Weighted clusters for the spin-1 Heisenberg model with single-ion anisotropy on the J₁–J₂ square lattice, J = (1, 0.8), Δ = 1, D = 2

Spins 1 sit on the infinite J₁–J₂ square lattice. Its 2D cell has one site (A), and A(1,0) is A shifted by (1,0) cells. Each cell's four bonds form two symmetry classes:
class 1, J₁ = 1: A–A(1,0), A–A(0,1) (first neighbours, making a connected net)
class 2, J₂ = 0.8: A–A(1,1), A–A(1,−1) (second neighbours, making separate nets)
H = Σ J (SˣᵢSˣⱼ + SʸᵢSʸⱼ + Δ SᶻᵢSᶻⱼ) + D Σ (Sᶻᵢ)² counts each bond once, with Δ = 1, D = 2 and ħ = 1. Bound the ground-state energy per site, e.

Bounds are rounded outwards (lower ones down, upper ones up). Unless stated otherwise, gaps and percentages come from the printed numbers.

Let t₁, t₂ be the means of ⟨SˣSˣ + SʸSʸ⟩ over each class, z₁, z₂ those of ⟨SᶻSᶻ⟩ over each class and q that of ⟨(Sᶻ)²⟩ over the sites. Then e = 2t₁ + 1.6 t₂ + 2z₁ + 1.6 z₂ + 2q. One bond splits by its total Sᶻ, with levels −2, 1, −1, −1, 1, 1 in class 1; −1.6, 0.8, −0.8, −0.8, 0.8, 0.8 in class 2. (Sᶻ)² is 0 or 1. Term by term, e ≥ −2 × 2 − 2 × 1.6 = −7.2000.

Any state bounds e from above. These repeat a unit along the given cell vectors, perhaps with commuting or disjoint gates on top, so that interval arithmetic can evaluate them on the infinite lattice.
optimized unit | repeated by | e ≤
two unentangled spins | (1,0) (0,2) | −0.7562
one 10-site cluster | (3,2) (2,−2) | −0.9105
one 10-site cluster joined by three 3-site gates | (3,2) (2,−2) | −0.9683

For Anderson's cluster bound, spread one cell's total couplings, 2 for t₁, 1.6 for t₂, 2 for z₁, 1.6 for z₂ and 2 for q, over the matching terms in a cluster, to make an operator W. Averaged over its symmetry copies, ⟨W⟩ = e in the ground state, so e ≥ λ for its lowest eigenvalue λ. The weights can be tuned, and other terms added with weights that cancel over equivalent places, since neither changes that average. These are five of 26 clusters tried with tuned weights, each the best trade-off of bound and simplicity in its size range, except III, picked as a weaker contrast:
I, A with three of its eight neighbours: A, A(−1,0), A(0,1), A(0,−1)
II, a tetrahedron with one of its twelve neighbours: A, A(1,0), A(0,−1), A(1,−1), A(−1,−2)
III, A with four of its eight neighbours: A, A(1,0), A(−1,0), A(0,1), A(0,−1)
IV, a triangle with four of its twelve neighbours: A, A(1,0), A(0,−1), A(1,−1), A(−1,1), A(1,1), A(−1,−1)
V, A with its eight neighbours: A, A(1,0), A(−1,0), A(0,1), A(0,−1), A(1,1), A(1,−1), A(−1,1), A(−1,−1)

The table has certified lower bounds on e, with the number of free weights in brackets. The gap is from a row's best bound to the best trial state's energy, relative to 2.3016, that state's depth below the infinite-temperature energy 4/3.
cluster | sites | bonds by class | equal weights | tuned weights | added pair terms | added three-site terms | gap | seconds
I | 4 | 3+2 | −2.5808 | −1.8451 (4) | −1.8451 (5) | −1.8447 (7) | 38% | 0.3
II | 5 | 4+3 | −1.7757 | −1.5663 (9) | −1.5516 (12) | −1.5421 (26) | 25% | 0.9
III | 5 | 4+4 | −1.7837 | −1.7672 (1) | none free | none free | 35% | 0.8
IV | 7 | 6+5 | −1.7988 | −1.3300 (14) | −1.2999 (28) | −1.2796 (107) | 14% | 20
V | 9 | 12+8 | −1.4007 | −1.2005 (6) | −1.1887 (11) | not run | 9.6% | 11
On V, tuned weights close 46% of the gap from −1.4007 and added pair terms 2.7%.

Number the sites of V from 1 to 9. Each row's terms share its weight evenly.
for | terms | equal weight | mean in a ground state of that W | tuned weight
t₁ | 1–2, 1–3, 1–4, 1–5 | 2/3 | 0.039 | 1.0885
t₁ | 2–6, 2–7, 3–8, 3–9, 4–6, 4–8, 5–7, 5–9 | 4/3 | −0.148 | 0.9115
t₂ | 1–6, 1–7, 1–8, 1–9 | 0.8 | −0.971 | 1.2996
t₂ | 2–4, 2–5, 3–4, 3–5 | 0.8 | −1.023 | 0.3004
z₁ | 1–2, 1–3, 1–4, 1–5 | 2/3 | 0.003 | 1.6196
z₁ | 2–6, 2–7, 3–8, 3–9, 4–6, 4–8, 5–7, 5–9 | 4/3 | −0.023 | 0.3804
z₂ | 1–6, 1–7, 1–8, 1–9 | 0.8 | −0.114 | 1.5676
z₂ | 2–4, 2–5, 3–4, 3–5 | 0.8 | −0.175 | 0.0324
q | 1 | 2/9 | 0.445 | 1.3726
q | 2, 3, 4, 5 | 8/9 | 0.362 | 0.1881
q | 6, 7, 8, 9 | 8/9 | 0.231 | 0.4393
Equal weights let q be 0.231 on site 6 but 0.445 on the equivalent site 1. Tuning gives these two terms the weights 0.11 and 1.4, and both means become 0.336 in a mixture of the tuned W's lowest states. For total Sᶻ = 3, 4, 5, 6, 7, W's lowest levels are −1.1774, −1.1874, −1.2005, −1.1749, −1.1271, and no other sector goes below the least of them. With these rounded weights, interval Cholesky factorization proves W ≥ −1.2006, so e ≥ −1.2006. The table's −1.2005 comes from a separate certificate, with the weights tuned to seven decimals.

That optimum still tells apart operators that the lattice makes equivalent. Added terms equalize the sets (a), (b) and (c) in turn, each the best of up to four tried, using three of the five further free weights.
set | added terms | mean just before its turn | weight
(a) | SˣSˣ + SʸSʸ on 2–3, 4–5 | 0.869 | −0.2819
(a) | SˣSˣ + SʸSʸ on 6–7, 6–8, 7–9, 8–9 | 0.960 | 0.2819
(b) | Sᶻ₂Sᶻ₃, Sᶻ₄Sᶻ₅ | −0.082 | −0.407
(b) | Sᶻ₆Sᶻ₇, Sᶻ₆Sᶻ₈, Sᶻ₇Sᶻ₉, Sᶻ₈Sᶻ₉ | −0.063 | 0.407
(c) | (Sᶻ₁)²(Sᶻ₆)², (Sᶻ₁)²(Sᶻ₇)², (Sᶻ₁)²(Sᶻ₈)², (Sᶻ₁)²(Sᶻ₉)² | 0.128 | −0.2333
(c) | (Sᶻ₃)²(Sᶻ₄)², (Sᶻ₃)²(Sᶻ₅)², (Sᶻ₂)²(Sᶻ₄)², (Sᶻ₂)²(Sᶻ₅)² | 0.147 | 0.2333
The eleven earlier weights are now 1.0718, 0.9282, 1.364, 0.236, 1.6978, 0.3022, 1.4768, 0.1232, 1.4951, 0.2379, 0.267. With this rounding, W ≥ −1.1897, so e ≥ −1.1897, a gain of 0.0109. With unrounded weights, the three steps bring 37%, 36% and 28% of the gain (101% in all, owing to rounding). The table's −1.1887 comes from a separate certificate, with all eleven free weights tuned to seven decimals.

The best lower bound is the table's entry for V with added pair terms, whose certificate isn't printed. So −1.1887 ≤ e ≤ −0.9683, which is 0.2121 to 0.4325 below the unentangled state's −0.7562. Diagonalizing 10 sites with periods (3,−1) (1,3) gives an uncertified −0.6302, which the upper bound rules out for the infinite lattice.
uncertified mean | optimum of cluster V | best trial state | difference × coefficient in e
t₁ | −0.0729 | −0.0814 | −0.0170
t₂ | −0.9703 | −0.8733 | 0.1552
z₁ | −0.0144 | −0.0287 | −0.0286
z₂ | −0.0801 | −0.0428 | 0.0597
q | 0.3334 | 0.3588 | 0.0508
The last column adds up to 0.2201, which differs from cluster V's gap of 0.2204 owing to rounding.

Retuning cluster IV, without added terms, at other values of D gives these bounds, beside some of its uncertified means:
D | e ≥ | q
0.5 | −1.9983 | 0.58
1 | −1.7346 | 0.48
1.5 | −1.5134 | 0.40
2.5 | −1.1793 | 0.27
3 | −1.0571 | 0.22
4 | −0.8789 | 0.15
Used as a trial state at another D, the original ground state has energy e + (q)(D − 2), which can't be below that row's bound. Since e ≤ −0.9683, D = 4 gives q ≥ (−0.8789 + 0.9683)/2 ≥ 0.044 and D = 0.5 gives q ≤ (−1.9983 + 0.9683)/(−1.5) ≤ 0.687.